Cutting a 12-site piece of the triangular lattice into fragments: lower bounds in the Hubbard model

The sites, with one orbital each, lie on a triangular grid:

 1   2   3   4   5
       6       7   8   9
        10  11      12

The 16 nearest-neighbour bonds are 1–2–3–4–5, 7–8–9, 10–11, 2–6, 3–6, 4–7, 5–7, 5–8, 6–10, 7–11, 8–12 and 9–12. The Hamiltonian is H = −t Σ hᵢⱼ + U Σ nᵢ↑nᵢ↓, where hᵢⱼ = Σσ (c†ᵢσ cⱼσ + h.c.) hops along a bond. Here t = 1 and U = 4, so energies are in units of t.

We bound E₀, the lowest energy of this finite lattice model with 11 electrons, using interacting pieces of at most five sites.

Bounds are rounded outwards (lower ones down, upper ones up), unless marked “about”. Gaps and percentages come from the printed numbers.

From above, the best determinant found gives −7.957 and a Lanczos vector of spin 1/2 over 731,808 determinants gives E₀ ≤ −9.703, with a hopping energy of −14.2. For a lower bound, put xᵢ = nᵢ − 1 and qᵢ = xᵢ²/2. Since Σxᵢ = −1, the on-site terms equal 4Σqᵢ − 2, and any multiple μ(Σxᵢ + 1) can be subtracted. If H is cut into pieces, E₀ is at least the sum of their lowest eigenvalues, each taken over all electron numbers N and spins S (Anderson's bound).

Start with the bonds. Each term is shared equally among those of the 16 pieces that contain it. Here μ = −2.4, which leaves a constant of 0.4. Like pieces share a row.

piece | how many | N, S | energy ≥
−h₁₂ + 4q₁ + (4/3)q₂ + 2.4x₁ + 0.8x₂ | 1 | 1, 1/2 | −1.276
−h₂₃ + (4/3)(q₂ + q₃) + 0.8(x₂ + x₃) | 5 | 2, 0 | −1.442
−h₄₇ + (4/3)q₄ + q₇ + 0.8x₄ + 0.6x₇ | 3 | 2, 0 | −1.506
−h₆,₁₀ + (4/3)q₆ + 2q₁₀ + 0.8x₆ + 1.2x₁₀ | 1 | 2, 0 | −1.350
−h₇₈ + q₇ + q₈ + 0.6(x₇ + x₈) | 1 | 2, 0 | −1.562
−h₇,₁₁ + q₇ + 2q₁₁ + 0.6x₇ + 1.2x₁₁ | 3 | 2, 0 | −1.427
−h₉,₁₂ + 2(q₉ + q₁₂) + 1.2(x₉ + x₁₂) | 2 | 2, 0 | −1.237

So E₀ ≥ 0.4 − 1.276 − 5×1.442 − 3×1.506 − 1.350 − 1.562 − 3×1.427 − 2×1.237 = −22.271. The pieces' ground states disagree: ⟨q₂⟩ is 0.171 in {2, 3} but 0.217 in {1, 2} (the symmetry-averaged trial state has 0.119). Moving a little of a term to the piece where it contributes the higher energy raises the sum.

The next table tunes the shares, then adds a free-electron piece that spans the whole graph (its minimum is −Σ|one-electron levels|), and then lets overlapping pieces trade terms Sᵢ·Sⱼ, xᵢxⱼ and longer hops that cancel in the sum. Each entry has its own tuned μ. A piece that lies inside a larger one is dropped.

pieces | how many | sites in each | equal | tuned | free piece | trades | gap/hopping energy | seconds
bonds | 16 | 2 | −22.26 | −22.03 | −14.62 | −14.62 | 35% | 1.3
stars (a site and its neighbours) | 8 | 3–5 | −12.49 | −10.95 | −10.95 | −10.89 | 8.4% | 2.5
connected triples | 23 | 3 | −15.91 | −13.14 | −12.50 | −12.26 | 18% | 4.9
connected sets of four | 34 | 4 | −15.08 | −11.19 | −11.19 | −10.91 | 8.5% | 21

For the stars, the three steps remove 55%, 0% and 2% of the equal shares' gap. Without the free piece, the tuned bonds do worse than simply dropping U, which gives about −16.95.

Here is a whole certificate on the stars, with the shares from the column “tuned” rounded. Here μ = −0.3, which leaves a constant of −1.7. A piece's slack is its mean in the trial state less its bound.

piece | copies | N, S | energy ≥ | slack
−h₁₂ − 0.5h₂₃ − 0.6h₂₆ − 0.2h₃₆ + 4q₁ + 3.6q₂ + 0.15q₃ + 0.55q₆ + 0.3x₁ + 0.35x₂ − 0.05(x₃ + x₆) | 1 | 4, 0 | −1.359 | 0.099
−0.4h₂₃ − 0.15h₂₆ − 0.6h₃₄ − 0.5h₃₆ + 0.25q₂ + 3.2q₃ + 0.7q₄ + 0.75q₆ − 0.05x₂ + 0.25(x₃ + x₄) | 1 | 4, 1 | −0.980 | 0.182
−0.1h₂₃ − 0.25h₂₆ − 0.3h₃₆ − 0.35h₆,₁₀ + 0.15q₂ + 0.25(q₃ + q₁₀) + 2.35q₆ + 0.15x₆ + 0.1x₁₀ | 1 | 3, 1/2 | −0.601 | 0.167
−0.4h₃₄ − 0.3h₄₅ − 0.2h₄₇ − 0.05h₅₇ + 0.4q₃ + 2.25q₄ + 0.3q₅ + 0.05q₇ + 0.1x₃ + 0.2x₄ − 0.05x₇ | 1 | 4, 1 | −0.580 | 0.164
−0.7(h₄₅ + h₅₈) − 0.8(h₄₇ + h₇₈ + h₇,₁₁) − h₅₇ + 1.05q₄ + 3.6q₅ + 3.95q₇ + 0.65q₈ + 1.5q₁₁ − 0.15x₄ + 0.2(x₅ + x₁₁) + 0.3x₇ − 0.05x₈ | 1 | 5, 1/2 | −2.546 | 0.334
0.05h₅₇ − 0.3h₅₈ − 0.2h₇₈ − (h₈₉ + h₈,₁₂ + h₉,₁₂) + 0.1q₅ + 0.05q₇ + 3.35q₈ + 4(q₉ + q₁₂) + 0.1x₅ + 0.05x₇ + 0.35x₈ + 0.3(x₉ + x₁₂) | 1 | 4, 0 | −1.818 | 0.110
−0.65h₆,₁₀ − 0.75h₁₀,₁₁ + 0.35q₆ + 3.5q₁₀ + 0.95q₁₁ + 0.2(x₆ + x₁₀) + 0.1x₁₁ | 1 | 2, 0 | −1.130 | 0.203
−0.2h₇,₁₁ − 0.25h₁₀,₁₁ − 0.05q₇ + 0.25q₁₀ + 1.55q₁₁ | 1 | 3, 1/2 | −0.332 | 0.085

So E₀ ≥ −1.7 − 1.359 − 0.980 − 0.601 − 0.580 − 2.546 − 1.818 − 1.130 − 0.332 = −11.046. The slacks add up to 1.344, which is this certificate's gap up to rounding, and 25% of that lies in the piece on {4, 5, 7, 8, 11}. The best entry in the table of all the cuts gives −10.89 ≤ E₀ ≤ −9.703.